Can LiH³⁺ as a diatomic hold together at any size?

Nuclei 1,2, of charges 3, 1, are fixed on the z axis at 0 and a. An electron in ℝ³, at distances r₁, r₂ from them, has H = −½Δ − 3/r₁ − 1/r₂ in atomic units. Does its ground energy E(a), plus the nuclear repulsion, ever fall below Li²⁺'s −4.5? If the charges are multiplied by t, below which t* does some size fall under the scaled atom's −4.5t²?

Bounds are rounded outwards (lower ones down, upper ones up), with coefficients of −1/a² rounded up and sizes after "up to" rounded down. The gap comes from the printed bounds.

The point group is C∞v, and no two sites are equivalent. The repulsion is u/a with u = 3/1 = 3. So LiH³⁺ can be bound only where B = a(−4.5 − E) exceeds u.

Large a. For any vector field F, ‖∇ψ + Fψ‖² ≥ 0 shows that E is above the least value of W = potential + ½div F − ½F². Take F radial, of size Z(1 − r²/(0.5a)²), within 0.5a of each nucleus Z, and zero elsewhere. There the other charges Z′, at distances xa, attract by at most Φ/a + Gr/a², with Φ = Σ Z′/x and G = Σ Z′/(x(x − 0.5)). So W ≥ −Z²/2 − Φ/a − Gr/a² + (Z²r²/2 − 2Zr)/(0.5a)². Minimizing over r leaves −Z²/2 − Φ/a − (2 + 0.25G/Z)²/(0.5a²). Outside, W is harmonic, and it jumps up on leaving a sphere, so it is no lower. With exact distances and Φ and G rounded up, E is above the least of these:
site 1: Φ = 1/1 ≈ 1 and G = 1/(1×0.5) ≈ 2, giving −4.5 − 1/a − 9.39/a²;
site 2: Φ = 3/1 ≈ 3 and G = 3/(1×0.5) ≈ 6, giving −0.5 − 3/a − 24.5/a².

Small a. E rises with a (Lieb–Simon) from the united atom's −8, so B ≤ u up to a = 3/3.5 ≥ 0.85. Birman–Schwinger floors carry that on. They keep 4 shells of Sturmians a site, and overstate the attraction by giving all later shells the next one's strength, 1/5:
E(0.85) ≥ −5.75 covers a ≤ 3/1.25, so up to 2.4.
E(2.4) ≥ −5.14 covers a ≤ 3/0.64, so up to 4.6.
E(4.6) ≥ −5.13 covers a ≤ 3/0.63, so up to 4.7.
From 4.7 on, the large-a formula gives B ≤ 2.998 ≤ 3. So no size of this LiH³⁺ is bound. With 1, 2 and 3 shells the steps only get to 1.8, 2.8 and 3.7. It takes 3 steps with 4 shells (40 ms) and 2 steps with 6 shells (30 ms).

Charges times t, at size a/t, have t² times the energy and t³ times the repulsion, so t* = sup B/u. The floors below use 20 shells, or where starred Neumann bracketing with a sphere around each nucleus. Between rows E rises, and a²E lies above its chord, being a minimum of functions linear in a. That gives a ceiling on B throughout the stretch from the row before. The last column, from Gaussians, is uncertified.
a | E ≥ | B ≤ | B ≤, throughout | B ≈
0.15 | −7.598 | 0.47 | 0.53 | 0.46
0.3 | −7.012 | 0.76 | 0.79 | 0.75
0.45 | −6.518 | 0.91 | 0.93 | 0.91
0.6 | −6.137 | 0.99 | 1.01 | 0.98
0.75 | −5.850 | 1.02 | 1.04 | 1.01
0.9 | −5.636 | 1.03 | 1.05 | 1.02
1.2 | −5.350 | 1.02 | 1.12 | 1.02
1.5 | −5.177 | 1.02 | 1.10 | 1.01
1.8 | −5.063 | 1.02 | 1.08 | 1.01
2.4 | −4.924 | 1.02 | 1.21 | 1.00
3 | −4.843 | 1.03 | 1.18 | 1.00
3.6 | −4.790 | 1.05 | 1.16 | 1.00
4.5 | −4.739 | 1.08 | 1.29 | 1.00
6 | −4.692 | 1.16 | 1.44 | 1.00
7.5 | −4.667 | 1.26 | 1.44 | 1.00
9 | −4.654 | 1.39 | 1.51 | 1.00
12 | −4.612* | 1.35 | 1.85 | 1.00
Beyond 12, the large-a formula gives B ≤ 1.79. At a = 0.9 a Sturmian trial function has E ≤ −5.632, so B reaches 1.01. The ceiling 1.85 comes from 9 ≤ a ≤ 12, where B is really about 1.00. So 1.01/3 ≤ t* ≤ 1.85/3, or t* is in [0.336, 0.617], a gap of 84% of the lower end.